Proving the ground-state spin of a seven-site cluster with 11 bonds as a site energy varies

The seven sites have one orbital each, and the 11 bonds are 1–2–3–4–5, 1–5, 1–6, 1–7, 2–6, 2–7, 3–6 and 3–7. The Hamiltonian is H = −t Σ hᵢⱼ + U Σ nᵢ↑nᵢ↓, where hᵢⱼ = Σσ (c†ᵢσ cⱼσ + h.c.) hops along a bond. Here t = 1 and U = 8, so energies are in units of t.

Let H(λ) be this Hamiltonian with the energy of site 2 lowered by λ. E(S) is the finite model's lowest energy with six electrons and total spin S. Which spin is lowest at each point of 0.5 ≤ λ ≤ 3?

Lower bounds are rounded down, intervals where the spin is proved are rounded inwards, and those that contain a crossing outwards. Percentages come from the printed intervals.

Values on a grid prove nothing in between, but each E is a minimum of functions linear in λ, and so is concave. It therefore lies above the chord through any two lower bounds, between their points, and below the straight line ⟨H(λ)⟩ of any one trial state, whose slope is that state's occupation of the shifted sites, with a minus sign. The lower bounds below come from verified Cholesky factorizations (the numbers of multiplets are 490 for S = 0 and 588 for S = 1; 0.6 s in all), and the lines from the lowest state at each point, rounded upwards.

λ | E(0) ≥ | line above E(0) | E(1) ≥ | line above E(1) | other spins ≥
0.5 | −5.4621 | −5.0983 − 0.7273λ | −5.3983 | −4.9959 − 0.8044λ | −4.6013
1.4 | −6.1628 | −5.005 − 0.8269λ | −6.1604 | −4.9208 − 0.8853λ | −5.3256
1.5 | −6.2460 | −4.9905 − 0.8369λ | −6.2493 | −4.9097 − 0.8929λ | −5.4105
2 | −6.6763 | −4.9091 − 0.8835λ | −6.7048 | −4.8486 − 0.928λ | −5.8472
3 | −7.6010 | −4.711 − 0.9633λ | −7.6630 | −4.7035 − 0.9864λ | −6.8611

The lines above E(1) from λ = 2 and 3 meet at λ ≈ 2.4846, at a height of −7.1543. The nearest rival chord, under E(0), is at −7.1244 there and clears both ends too, so S = 1 on that whole interval. Between λ = 1.4 and 1.5, the chord under E(1) minus the line −5.005 − 0.8269λ above E(0) goes from 0.00226 to −0.00395, which gives S = 0 from 1.4 up to 1.436. Between λ = 1.5 and 1.4, the chord under E(0) minus the line −4.9097 − 0.8929λ above E(1) goes from 0.00305 to −0.00304, which gives S = 1 from 1.5 down to 1.450. The points were chosen one at a time, each near the middle of a long stretch that was still open. Using every interval's chords and the lines from its two ends, they decide this much:

point added | proved | share of the range left open
0.5 and 3 | S = 0 on (0.5, 0.85); S = 1 on (2.53, 3) | 67%
2 | S = 0 on (0.5, 0.94); S = 1 on (1.77, 3) | 33%
1.5 | S = 0 on (0.5, 1.25); S = 1 on (1.48, 3) | 9.2%
1.4 | S = 0 on (0.5, 1.436); S = 1 on (1.449, 3) | 0.52%

The singlet and the triplet cross somewhere in 1.436 ≤ λ ≤ 1.449. At λ = 1.4 their lines' slopes are −0.8269 and −0.8853, so raising λ favours the triplet.